Hydrogen in a lens-shaped cavity

Hard paraboloids keep an electron to r + z < 4 and r − z < 6, with H = −½∇² − 1/r, in atomic units. Enclose E, the lowest level with L_z = 2, in the 3D continuum.

Bounds are rounded outwards (lower ones down, upper ones up), as are the least and greatest ratios before they are added. Gaps come from the printed numbers.

The cavity runs from z = −3 to 2, so the free atom gives E ≥ −1/18. The ball of radius 2 about the nucleus fits inside, so a local-energy bound in it gives E ≤ 3.328. The ball of radius 5 contains the cavity, so a local-energy bound in it gives E ≥ 0.32911.

With ξ = r + z, η = r − z and ψ = (x + iy)² f(ξ)g(η), r(H − ε)ψ/ψ = α(ξ) + β(η) − 1, where
  αf = −ξf″ − 3f′ − ½εξf,
  βg = −ηg″ − 3g′ − ½εηg.
For positive f and g that vanish at the wall, min α + min β ≥ 1 proves E ≥ ε, and max α + max β ≤ 1 proves E ≤ ε, since (H − ε)ψ/ψ then has one sign (Barta). Put ξ = 4t in f and η = 6t in g, with derivatives in t from now on. When a quotient's numerator and denominator are expanded in t^j(1 − t)^(n − j), it is a weighted mean of the ratios of their coefficients.

At ε = 0.7:
  αf = −0.25t f″ − 0.75f′ − 1.4t f, and a finite α needs f″(1) = −3f′(1),
  f = (1 − t)(10 − 5t − 2t² + t³) = 10 − 15t + 3t² + 3t³ − t⁴,
  α = (11.25 − 8.75t + t² + 2.8t³ − 1.4t⁴)/(10 − 5t − 2t² + t³),
  with ratios 11.25/10 ≈ 1.125, 36.25/35 ≈ 1.036, 42.25/43 ≈ 0.983, 23.55/22 ≈ 1.070, 4.9/4 ≈ 1.225.
  βg = −(1/6)t g″ − 0.5g′ − 2.1t g, and a finite β needs g″(1) = −3g′(1),
  g = (1 − t)(3 + 2t − 4t² + t³) = 3 − t − 6t² + 5t³ − t⁴,
  β = (0.5 + 2.2t − 8.2t² + 8.4t³ − 2.1t⁴)/(3 + 2t − 4t² + t³),
  with ratios 0.5/3 ≈ 0.167, 4.2/14 ≈ 0.300, 1.4/20 ≈ 0.070, 0.6/11 ≈ 0.055, 0.8/2 ≈ 0.400.
Since 0.98 + 0.05 > 1, E ≥ 0.7.

At ε = 0.82:
  αf = −0.25t f″ − 0.75f′ − 1.64t f,
  f = (1 − t)(14 − 4t − 7t² + 3t³) = 14 − 18t − 3t² + 10t³ − 3t⁴,
  α = (13.5 − 3.46t − 11.44t² + 11.48t³ − 4.92t⁴)/(14 − 4t − 7t² + 3t³),
  with ratios 13.5/14 ≈ 0.9643, 50.54/52 ≈ 0.9719, 59.18/65 ≈ 0.9105, 32.22/33 ≈ 0.9764, 5.16/6 ≈ 0.8600.
  βg = −(1/6)t g″ − 0.5g′ − 2.46t g,
  g = (1 − t)(10 + 10t − 8t² − 11t³ + 8t⁴ − t⁵) = 10 − 18t² − 3t³ + 19t⁴ − 9t⁵ + t⁶,
  β = (−0.6t + 6.9t² − 24.82t³ + 35.06t⁴ − 19.68t⁵ + 2.46t⁶)/(10 + 10t − 8t² − 11t³ + 8t⁴ − t⁵),
  with ratios 0/10 ≈ 0.0000, −0.6/70 ≈ −0.0086, 3.9/192 ≈ 0.0203, −3.22/257 ≈ −0.0125, −4/177 ≈ −0.0226, 0.58/60 ≈ 0.0097, −0.68/8 ≈ −0.0850.
Since 0.977 + 0.021 < 1, E ≤ 0.82.

Polynomials fitted to flatten α and β do better, and are checked exactly. Numerical solutions guide the fits and each ε. The ranges are taken at ε ≈ E, and gaps are relative to the rise 0.850 above the free level. Degree 2 gave no enclosure.
degree | range of α | range of β | lower | upper | relative gap | seconds
3 | 0.38 | 0.60 | 0.72 | 1.36 | 0.75 | 0.2
4 | 0.019 | 0.13 | 0.762 | 0.833 | 0.084 | 0.2
6 | 3.0e-4 | 0.0041 | 0.7939 | 0.7959 | 0.0024 | 0.1
8 | 2.5e-6 | 6.3e-5 | 0.794886 | 0.794915 | 3.4e-5 | 0.2
11 | 9.6e-10 | 2.9e-8 | 0.794900303 | 0.794900317 | 1.6e-8 | 0.2
α and β approach the separation constants 0.9697 and 0.0303 (uncertified).

Varying the limit on r + z:
limit on r + z | lower | upper
2.8 | 1.230395 | 1.230396
3.6 | 0.908017 | 0.908018
4 | 0.794900 | 0.794901
5.6 | 0.508281 | 0.508282